A two-dimensional donor in a disc with a magnetic field and a flux line: Temple and Lehmann bounds

In effective atomic units, H = ½(−i∇ + A)² − 1/r acts in the 2D continuum region r < 8, with ψ = 0 at r = 8. The vector potential A_φ = 0.025r + (1/3)/r describes a uniform field B = 0.05 and a line of 1/3 flux quanta at the centre. States go as e^(imφ). The wave function is regular at r = 0. Enclose E, the second level with m = 1. Levels are counted within that sector.

Bounds, including intermediate ones, are rounded outwards (lower ones down, upper ones up). Gaps and percentages come from the printed numbers.

If E < ρ ≤ E₃, the third level, then (H − E)(H − ρ) ≥ 0. That gives Temple's E ≥ ⟨H⟩ − variance/(ρ − ⟨H⟩) whenever ⟨H⟩ < ρ. Here ½(m/r + A_φ)² = (8/9)/r² + 1/30 + 0.0003125r², so the kinetic energy has angular momentum 4/3. The terms 1/30 + 0.0003125r² are at least 1/30. Removing the wall at r = 8 lowers every level, to the Coulomb level n = 4/3 + 5/2 = 23/6, so E₃ ≥ −1²/(2·(23/6)²) + 1/30 ≥ −0.0006932. A share 0.41 of the kinetic energy holds −1/r above its level n = 11/6, −(18/121)/0.41. The other 0.59 sees the empty cavity, whose third level exceeds 0.8881, so E₃ ≥ 0.59·0.8881 − (18/121)/0.41 + 1/30 ≥ 0.1944. The tangent 1/r ≤ (55/72)/r² + 18/55 turns the empty cavity's Bessel order 4/3 into 1/2. That function's third positive zero exceeds 9.424, so E₃ ≥ 9.424²/128 − 18/55 + 1/30 ≥ 0.3999. Rounding down, take ρ = 0.39.

Put r = 8x and write the radial function as r^(4/3) f(x). On 0 < x < 1,
  Hf = [−75x f″ − 275f′ − (1200 − 320x − 192x³)f]/(9600x).
The measure is x^(11/3) dx, and f needs f(1) = 0. The first three basis functions are
  f₁ = 1 − x,  Hf₁ = −(37/384)/x + 19/120 − (1/30)x + (1/50)x² − (1/50)x³
  f₂ = x − x²,  Hf₂ = −(11/384)/x − 5/96 + (19/120)x − (1/30)x² + (1/50)x³ − (1/50)x⁴
  f₃ = x² − x³,  Hf₃ = −7/96 + (1/128)x + (19/120)x² − (1/30)x³ + (1/50)x⁴ − (1/50)x⁵
i, j | ⟨fᵢ, fⱼ⟩ | ⟨fᵢ, Hfⱼ⟩ | ⟨Hfᵢ, Hfⱼ⟩
1, 1 | 27/2380 | ≈−4.35744642e-4 | ≈2.15203620e-4
1, 2 | 27/3910 | −279777/6603833600 | ≈2.00676798e-4
2, 2 | 27/5980 | 51393/287123200 | ≈2.27498224e-4
1, 3 | 27/5980 | 7413/82035200 | ≈1.98339588e-4
2, 3 | 27/8671 | ≈2.41022593e-4 | ≈2.51673940e-4
3, 3 | 27/12064 | ≈2.82969499e-4 | ≈2.95774199e-4

The 2×2 secular equation ε² − 0.183286ε − 0.0225586 ≈ 0 has roots −0.084303 and 0.26759 (rounded up), so E ≤ 0.26759. Lehmann's vector, which maximizes the Temple bound, is near
  f = 38f₁ − f₂ = 38 − 39x + x²,
  Hf = −(465/128)/x + 971/160 − (57/40)x + (119/150)x² − (39/50)x³ + (1/50)x⁴,
with ⟨H⟩ ≈ −0.0395 and variance 0.01709. Subtracting 0.01709/0.4295 ≈ 0.0398 gives E ≥ −0.0793.
The 3×3 secular equation ε³ − 0.887719ε² + 0.0387457ε + 0.0128904 ≈ 0 has roots −0.096441, 0.16272 and 0.82145 (rounded up), so E ≤ 0.16272. Lehmann's vector is near
  f = 10f₁ − 29f₂ + 17f₃ = 10 − 39x + 46x² − 17x³,
  Hf = −(17/128)/x + 89/48 − (3067/640)x + (463/120)x² − (101/75)x³ + (23/25)x⁴ − (17/50)x⁵,
with ⟨H⟩ ≈ 0.16722 and variance 0.003928. Subtracting 0.003928/0.2228 ≈ 0.01763 gives E ≥ 0.1495.

More polynomials close the gap, which is given relative to Δ = E₃ − E ≈ 0.412:
functions | Ritz upper | Temple with Ritz's vector | Lehmann lower | gap/Δ | seconds
2 | 0.27 | −0.81 | −0.08 | 0.85 | 0.002
3 | 0.163 | 0.116 | 0.149 | 0.034 | 0.003
4 | 0.15851 | 0.15823 | 0.15826 | 6.1e-4 | 0.004
5 | 0.15849 | 0.15820 | 0.15837 | 2.9e-4 | 0.006
7 | 0.15847912 | 0.15847887 | 0.15847900 | 2.9e-7 | 0.009
9 | 0.158479106218 | 0.158479106155 | 0.158479106191 | 6.6e-11 | 0.02

The lower bound that each floor gives, with three functions (the last is min Hψ/ψ for a polynomial with two nodes):
floor | ρ | Lehmann
free atom | −0.0006932 | no bound
shared kinetic energy | 0.1944 | 0.0360
inverse-square tangent | 0.3999 | 0.1504
local energy | 0.57 | 0.1577
At ρ = 0.39, raising the lower bound from 0.149 to 0.158479106191 closes 68% of the 3-function gap.

Local-energy bounds on the lowest level at five values of m:
m | lower | upper
1 | −0.09835 | −0.09834
0 | −0.71114 | −0.71113
−1 | −0.38231 | −0.38230
−2 | −0.11214 | −0.11213
−3 | 0.01057 | 0.01058
So E lies above the lowest levels of m = 1, 0, −1, −2 and −3.